Ground-state bootstrap of a chain of quartic oscillators

On the whole of ℝ³, with ħ = 1, H = ½(p_x² + p_y² + p_z²) + V and
  V = (x² + y² + z²) + 0.5(x⁴ + y⁴ + z⁴) + 0.1[(x − y)⁴ + (y − z)⁴].
Bound the ground energy E₀ on both sides.

Bounds, including derived ones, are rounded outwards (lower ones down, upper ones up). Widths and growth factors come from the printed numbers, and keep two significant digits.

Expanded, V = 0.6x⁴ − 0.4x³y + 0.6x²y² − 0.4xy³ + 0.7y⁴ − 0.4y³z + 0.6y²z² − 0.4yz³ + 0.6z⁴ + x² + y² + z². The ground state is invariant under (x, y, z) → (−x, −y, −z) and (x, z) → (z, x). The partial derivatives of V are
  V_x = 2.4x³ − 1.2x²y + 1.2xy² − 0.4y³ + 2x
  V_y = −0.4x³ + 1.2x²y − 1.2xy² + 2.8y³ − 1.2y²z + 1.2yz² − 0.4z³ + 2y
  V_z = −0.4y³ + 1.2y²z − 1.2yz² + 2.4z³ + 2z
Stationarity, ⟨[H, O]⟩ = 0, gives
  O = xp_x: ⟨p_x²⟩ = 2.4⟨x⁴⟩ − 1.2⟨x³y⟩ + 1.2⟨x²y²⟩ − 0.4⟨xy³⟩ + 2⟨x²⟩
  O = yp_y: ⟨p_y²⟩ = −0.4⟨x³y⟩ + 1.2⟨x²y²⟩ − 1.2⟨xy³⟩ + 2.8⟨y⁴⟩ − 1.2⟨y³z⟩ + 1.2⟨y²z²⟩ − 0.4⟨yz³⟩ + 2⟨y²⟩
  O = xp_y − yp_x: −0.4⟨x⁴⟩ − 1.2⟨x³y⟩ + 1.6⟨xy³⟩ − 1.2⟨xy²z⟩ + 1.2⟨xyz²⟩ − 0.4⟨xz³⟩ + 0.4⟨y⁴⟩ = 0
  O = yp_z − zp_y: 0.4⟨x³z⟩ − 1.2⟨x²yz⟩ + 1.2⟨xy²z⟩ − 0.4⟨y⁴⟩ − 1.6⟨y³z⟩ + 1.2⟨yz³⟩ + 0.4⟨z⁴⟩ = 0
So E₀ = ⟨ε⟩, with ε = 1.8x⁴ − 1.2x³y + 1.8x²y² − 1.2xy³ + 2.1y⁴ − 1.2y³z + 1.8y²z² − 1.2yz³ + 1.8z⁴ + 2x² + 2y² + 2z².

Every state has ⟨O†O⟩ ≥ 0, and the ground state also has ⟨O†[H, O]⟩ ≥ 0, as O cannot lower its energy. For O = ∂_x + W, with a polynomial W, these are ⟨P⟩ ≥ 0 and ⟨N⟩ ≥ 0, where
  P = xV_x + W² − W_x, N = ½V_xx − 2WV_x + 0.5|∇W|², and likewise in the other variables.

From below:
  O = ∂_x + 1.7x − 0.1y: P₁ = 2.4x⁴ − 1.2x³y + 1.2x²y² − 0.4xy³ + 4.89x² − 0.34xy + 0.01y² − 1.7
  O = ∂_y − 0.1x + 1.8y − 0.1z: P₂ = −0.4x³y + 1.2x²y² − 1.2xy³ + 2.8y⁴ − 1.2y³z + 1.2y²z² − 0.4yz³ + 0.01x² − 0.36xy + 0.02xz + 5.24y² − 0.36yz + 0.01z² − 1.8
  O = ∂_z − 0.1y + 1.7z: P₃ = −0.4y³z + 1.2y²z² − 1.2yz³ + 2.4z⁴ + 0.01y² − 0.34yz + 4.89z² − 1.7
  ε − 0.5P₁ − 0.5P₂ − 0.5P₃ = 0.6x⁴ − 0.4x³y + 0.6x²y² − 0.4xy³ + 0.7y⁴ − 0.4y³z + 0.6y²z² − 0.4yz³ + 0.6z⁴ − 0.45x² + 0.35xy − 0.01xz − 0.63y² + 0.35yz − 0.45z² + 2.6
This equals 2.32 + vᵀGv, where the positive pivots of G's Gaussian elimination show that it is a sum of squares:
  v = (z², yz, y², xz, xy, x², 1), G = [0.6, −0.2, 0.15, 0, −0.05, −0.08, −0.225; −0.2, 0.3, −0.2, 0.05, 0.03, −0.05, 0.175; 0.15, −0.2, 0.7, −0.03, −0.2, 0.15, −0.315; 0, 0.05, −0.03, 0.16, 0.05, 0, −0.005; −0.05, 0.03, −0.2, 0.05, 0.3, −0.2, 0.175; −0.08, −0.05, 0.15, 0, −0.2, 0.6, −0.225; −0.225, 0.175, −0.315, −0.005, 0.175, −0.225, 0.28], pivots ≈ 0.60, 0.23, 0.57, 0.15, 0.22, 0.41, 0.013
Hence E₀ ≥ 2.32.

From above:
  O = ∂_x + 2.2x − 0.1y: N₄ = −10.56x⁴ + 5.76x³y − 5.52x²y² + 2xy³ − 0.08y⁴ − 5.2x² − 0.8xy + 0.6y² + 3.425
  O = ∂_y − 0.1x + 2.3y − 0.1z: N₅ = −0.08x⁴ + 2.08x³y − 0.08x³z − 5.76x²y² + 0.24x²yz + 6.08xy³ − 0.48xy²z + 0.24xyz² − 0.08xz³ − 12.88y⁴ + 6.08y³z − 5.76y²z² + 2.08yz³ − 0.08z⁴ + 0.6x² − 0.8xy − 5y² − 0.8yz + 0.6z² + 3.655
  O = ∂_z − 0.1y + 2.2z: N₆ = −0.08y⁴ + 2y³z − 5.52y²z² + 5.76yz³ − 10.56z⁴ + 0.6y² − 0.8yz − 5.2z² + 3.425
  −ε − 0.26N₄ − 0.26N₅ − 0.26N₆ = 0.9664x⁴ − 0.8384x³y + 0.0208x³z + 1.1328x²y² − 0.0624x²yz − 0.9008xy³ + 0.1248xy²z − 0.0624xyz² + 0.0208xz³ + 1.2904y⁴ − 0.9008y³z + 1.1328y²z² − 0.8384yz³ + 0.9664z⁴ − 0.804x² + 0.416xy − 1.012y² + 0.416yz − 0.804z² − 2.7313
This equals −3.13 + vᵀGv:
  v = (z², yz, y², xz, xy, x², 1), G = [0.9664, −0.4192, 0.38, 0.0104, 0.01, −0.04, −0.402; −0.4192, 0.3728, −0.4504, −0.0412, 0.06, 0.01, 0.208; 0.38, −0.4504, 1.2904, 0.0024, −0.4504, 0.38, −0.506; 0.0104, −0.0412, 0.0024, 0.08, −0.0412, 0.0104, 0; 0.01, 0.06, −0.4504, −0.0412, 0.3728, −0.4192, 0.208; −0.04, 0.01, 0.38, 0.0104, −0.4192, 0.9664, −0.402; −0.402, 0.208, −0.506, 0, 0.208, −0.402, 0.3987], pivots ≈ 0.97, 0.19, 0.71, 0.068, 0.12, 0.44, 0.0067
Hence E₀ ≤ 3.13.

Give weight 1 to x, y and z and weight 2 to each momentum. Both conditions, for all O up to a total weight, and stationarity, for products of two such O, form a semidefinite program in the moments. Its least and greatest ⟨H⟩ bound E₀, and its duals are checked exactly. The width between the bounds is relative to the zero-point energy, E₀ − min V ≈ 2.66.

constraints | free moments | lower | upper | width | seconds
⟨V⟩ with position moments only | 13 | 0 | none | — | 0.03
weight 2, without ⟨O†[H, O]⟩ ≥ 0 | 12 | 2.40 | none | — | 0.04
weight 2 (13 operators) | 12 | 2.40 | 3.05 | 0.24 | 0.06
weight 3 (32 operators) | 32 | 2.65731 | 2.675 | 0.0067 | 0.2
weight 4 (71 operators) | 65 | 2.6583037 | 2.65843 | 4.7×10⁻⁵ | 1
weight 5 (140 operators) | 129 | 2.65830672 | 2.65830679 | 2.6×10⁻⁸ | 8

Trial states give E₀ ≤ 2.669 (Hartree product) and E₀ ≤ 2.65830674 (24 oscillator states a variable). The bootstrap's upper bound passes the first at weight 4.

With constraints left out at weight 4, each bound's distance from the opposite end of the best interval, [2.65830672, 2.65830674], grows by the factor in brackets:

restriction | lower | upper
no O above weight 2 mixes variables | 2.6552 (×1000) | 2.6657 (×60)
⟨O†[H, O]⟩ ≥ 0 only to weight 3, stationarity kept | 2.65731 (×330) | 2.675 (×140)
⟨O†O⟩ only to weight 3 | 2.65742 (×290) | 2.6612 (×23)
no O of weight 4 acts on x or z | 2.65761 (×230) | 2.670 (×95)
no O of weight 4 acts on y | 2.65792 (×130) | 2.6652 (×56)

The same constraints bound other means. The further columns are uncertified.

mean of | certified at weight 4 | a loose optimum at weight 2, without ⟨O†[H, O]⟩ ≥ 0 | Hartree product state
x² | [0.25313, 0.25323] | 0.2909 | 0.25
y² | [0.24086, 0.24096] | 0.27 | 0.24
xy | [0.01536, 0.01541] | 0.010 | 0 within 10⁻⁴
xz | [0.001516, 0.001548] | 0.0014 | 0 within 10⁻⁴
x⁴ | [0.18225, 0.18239] | 0.08971 | 0.18
p_x² | [0.99699, 0.99713] | 0.86 | 1.00

The loose optimum has ⟨x⁴⟩/⟨x²⟩² = 1.06, while the true ratio is in [2.842, 2.847]. O = x + 0.99y + z − 0.04x³ − 0.01x²y − 0.01yz² − 0.04z³ has zero mean, ⟨O[H, O]⟩ ≤ 1.4265 and ⟨O²⟩ ≥ 0.7727, so E₁ − E₀ ≤ 1.847 (diagonalization gives 1.844). The harmonic approximation min V + ½Σω, with min V ≈ 0 and ω ≈ 1.41, 1.41, 1.41, gives 2.115, which is provably too low.